Diamagnetism and the Landau bound combined

(a) A particle in the plane has H = Π² + V, where Π = p − A and ħ = 2m = 1. The field curl A is B = 6r, and V = r²/2 − r. Enclose its lowest energy E₀ over all angular momenta.
(b) As in (a), with V = 4r² − r.

Bounds are rounded outwards (lower ones down, upper ones up). Gaps and percentages come from the rounded numbers as printed.

(a) As [Π₁, Π₂] = iB, Π² − B is a square. By the diamagnetic inequality also Π² ≥ div W − W² for any radial field W, with div W = W′ + W/r. Mixing them in shares θ and 1 − θ gives H ≥ U = V + θB + (1 − θ)(div W − W²).

θ = 1 has U = r²/2 + 5r, and so E₀ ≥ 0.

θ = 0 with W = r/2 has
  U = r²/2 − r + (1 − r²/4) = r²/4 − r + 1
  U = (1/4)(r − 2)² ≥ 0
so E₀ ≥ 0.

θ = 2/3 with W = r + 1 has
  U = r²/2 − r + (2/3)·6r + (1/3)(−r² − 2r + 1 + 1/r) = r²/6 + 7r/3 + 1/3 + 1/(3r)
  r(U − 53/25) = r³/6 + 7r²/3 − 134r/75 + 1/3 = (r − 2/5)²(r/6 + 1/15) + (12/5)(r − 11/30)² ≥ 0
so E₀ ≥ 53/25 = 2.12.

Upper bound. Take A azimuthal, of size 2r². Radial states see the potential 4r⁴ + r²/2 − r. The state ψ = e^(−a²r²/2) has ⟨rⁿ⁺²⟩/⟨rⁿ⟩ = (n + 2)/(2a²) and ⟨r⟩ = √π/(2a), and kinetic energy a². So ⟨H⟩ = a² + 8/a⁴ + 1/(2a²) − √π/(2a), which has a minimum near a = 1.58, and a = 8/5 gives E₀ ≤ 64/25 + 625/512 + 25/128 − 5√π/16 < 3.423.

So 2.120 ≤ E₀ ≤ 3.423, a gap of 35% of ⟨Π²⟩ (3.72). Numerically (uncertified) E₀ ≈ 3.3521. On the same scale the lower bounds 0.000, 0.000 and 2.120 miss it by 90%, 90% and 33%, and the upper by 1.9%.

(b) θ = 1 has U = 4r² + 5r, and so E₀ ≥ 0.

θ = 0 with W = 7r/4 has
  U = 4r² − r + (7/2 − 49r²/16) = 15r²/16 − r + 7/2
  U − 97/30 = 15r²/16 − r + 4/15 = (15/16)(r − 8/15)² ≥ 0
so E₀ ≥ 97/30 > 3.233.

θ = 1/3 with W = 12r/5 + 1/5 has
  U = 4r² − r + (1/3)·6r + (2/3)(−144r²/25 − 24r/25 + 119/25 + 1/(5r)) = 4r²/25 + 9r/25 + 238/75 + 2/(15r)
  r(U − 274/75) = 4r³/25 + 9r²/25 − 12r/25 + 2/15 = (r − 1/2)²(4r/25 + 13/25) + 1/300 ≥ 0
so E₀ ≥ 274/75 > 3.653.

Upper bound. Take A azimuthal, of size 2r². Radial states see the potential 4r⁴ + 4r² − r. The state ψ = e^(−a²r²/2) has ⟨rⁿ⁺²⟩/⟨rⁿ⟩ = (n + 2)/(2a²) and ⟨r⟩ = √π/(2a), and kinetic energy a². So ⟨H⟩ = a² + 8/a⁴ + 4/a² − √π/(2a), which has a minimum near a = 1.72, and a = 5/3 gives E₀ ≤ 25/9 + 648/625 + 36/25 − 3√π/10 < 4.723.

So 3.653 ≤ E₀ ≤ 4.723, a gap of 28% of ⟨Π²⟩ (3.82). Numerically (uncertified) E₀ ≈ 4.6765. On the same scale the lower bounds 0.000, 3.233 and 3.653 miss it by 122%, 38% and 27%, and the upper by 1.2%.